Intermediate Hamiltonians for the isochrone potential

In the continuum in three dimensions, H = −½∇² + V(r) (ħ = 1, unit mass), with V(r) = −100/(1 + √(1 + r²)). Bound the lowest level E with ℓ = 2 and with ℓ = 3, by splitting off a solvable Coulomb Hamiltonian H₀ and projecting the rest on N functions. Errors, in brackets, are relative to the binding energy.

Bounds are rounded outwards (lower ones down, upper ones up), and the Sturmians' κ and Z in the safe direction. Errors come from the printed numbers.

Write H = H₀ + W with W > 0. By Cauchy–Schwarz, W ≥ Σ|i⟩(B⁻¹)ᵢⱼ⟨j| for any N functions, where Bᵢⱼ = ⟨i|1/W|j⟩. Bazley takes H₀'s lowest eigenstates, so the levels are bounded below by those of an N×N matrix, but capped at the first level of H₀ that is left out. Ritz's upper bound uses ⟨i|W|j⟩ in place of B⁻¹. Integrals and eigenvalues are enclosed in interval arithmetic, and errors are measured from the middle of a validated node count's interval. The tables give that matrix's lowest eigenvalue, the cap, and the resulting bounds.

For ℓ = 2, −35.77628 < E < −35.77627, and the next level is between −30.41 and −30.40. The base potential −105/r leaves W = 105/r − 100/(1 + √(1 + r²)). H₀'s levels begin −612.5, −11025/32 and −220.5, and its first two reduced radial functions are r³e^(−35r) and (1 − 35r/4)r³e^(−105r/4). In the first, ⟨1/W⟩ ≈ 0.0010073434, whose inverse 992.710 replaces ⟨W⟩ ≈ 1175.14. For N = 2, with normalized functions, B ≈ [[0.00100734, −0.000348966], [−0.000348966, 0.00213575]] and B⁻¹ ≈ [[1052.28, 171.934], [171.934, 496.312]].
N | matrix's lowest | cap | lower | Ritz | lower, next level
1 | 380.2 | −11025/32 | −345 (864%) | 563 (1670%) | −345 (1030%)
2 | 71.5 | −220.5 | −221 (518%) | 99 (377%) | −221 (627%)
3 | 0.81 | −1225/8 | −154 (330%) | 8.9 (125%) | −154 (406%)
4 | −22.85 | −112.5 | −112.5 (214%) | −19.8 (45%) | −112.5 (270%)
6 | −34.896 | −1225/18 | −68.1 (90%) | −34.4 (3.8%) | −68.1 (124%)
The cap sets the lower bound on E at N = 1, 2, 3, 4 and 6.

Bound Coulomb states are not complete, but the Sturmians Sₙ, which are r³ e^(−κr) times Laguerre polynomials orthonormal in the weight 1/r, are. With a base −Z/r, they make H₀ + ½κ² diagonal, with entries κ(n + 3) − Z for n = 0, 1, …. Projecting W on Sₙ/r then proves E ≥ −½κ² if that diagonal plus B⁻¹ is positive, and no omitted entry is negative. Any Z ≥ 100 keeps W positive, and Z is taken about as large as the omitted entries allow. The Ritz column uses its own κ, at which −½κ² is its result. For N = 1, κ = 26.3 and Z = 105 give the entries −26.1 and 0.2, and B⁻¹ ≈ 99.2710 lifts the first to 73. For N = 2, κ = 21 and Z = 105 give the entries −42, −21 and 0. Then B ≈ [[0.01022208, −0.0003050106], [−0.0003050106, 0.01048674]], and the sum [[55.9124, 2.84782], [2.84782, 74.4413]] has determinant 4200.
N | κ | Z | lower | Sturmian Ritz | time
1 | 26.3 | 105 | −346 (867%) | −23.3 (35%) | 0.1 s
2 | 21 | 105 | −221 (518%) | −30.8 (14%) | 0.4 s
3 | 17.5 | 105 | −154 (330%) | −34.0 (5.0%) | 0.7 s
4 | 15 | 105 | −112.5 (214%) | −35.31 (1.3%) | 1.0 s
6 | 11.67 | 105 | −68.1 (90%) | −35.7690 (0.020%) | 1.8 s
From below, these Sturmians don't beat the best result with six bound states.

For ℓ = 3, −32.53271 < E < −32.53270, and the next level is between −27.86 and −27.85. With the base −105/r, H₀'s levels begin −11025/32, −220.5 and −1225/8, and its first two reduced radial functions are r⁴e^(−105r/4) and (1 − 21r/4)r⁴e^(−21r). In the first, ⟨1/W⟩ ≈ 0.001795132, whose inverse 557.062 replaces ⟨W⟩ ≈ 639.461. For N = 2, with normalized functions, B ≈ [[0.001795132, −0.0005948052], [−0.0005948052, 0.003396057]] and B⁻¹ ≈ [[591.382, 103.578], [103.578, 312.600]].
N | matrix's lowest | cap | lower | Ritz | lower, next level
1 | 212.5 | −220.5 | −221 (579%) | 295 (1010%) | −221 (693%)
2 | 40.19 | −1225/8 | −154 (373%) | 57.6 (277%) | −154 (453%)
3 | −6.61 | −112.5 | −112.5 (246%) | −0.6 (98%) | −112.5 (304%)
4 | −23.53 | −11025/128 | −86.2 (165%) | −21.1 (35%) | −86.2 (209%)
6 | −32.061 | −441/8 | −55.2 (70%) | −31.79 (2.3%) | −55.2 (98%)
The cap sets the lower bound on E at N = 1, 2, 3, 4 and 6.

With Sturmians, the entries are κ(n + 4) − Z. For N = 1, κ = 21 and Z = 105 give the entries −21 and 0, and B⁻¹ ≈ 95.4804 lifts the first to 74. For N = 2, κ = 17.5 and Z = 105 give the entries −35, −17.5 and 0. Then B ≈ [[0.01068269, −0.0004504225], [−0.0004504225, 0.01102766]], and the sum [[58.7709, 3.83005], [3.83005, 73.3375]] has determinant 4300.
N | κ | Z | lower | Sturmian Ritz | time
1 | 21 | 105 | −221 (579%) | −22.5 (31%) | 0.2 s
2 | 17.5 | 105 | −154 (373%) | −28.5 (12%) | 0.4 s
3 | 15 | 105 | −112.5 (246%) | −31.2 (4.1%) | 0.7 s
4 | 13.13 | 105 | −86.2 (165%) | −32.20 (1.0%) | 1.1 s
6 | 10.5 | 105 | −55.2 (70%) | −32.5292 (0.011%) | 1.9 s
From below, these Sturmians don't beat the best result with six bound states.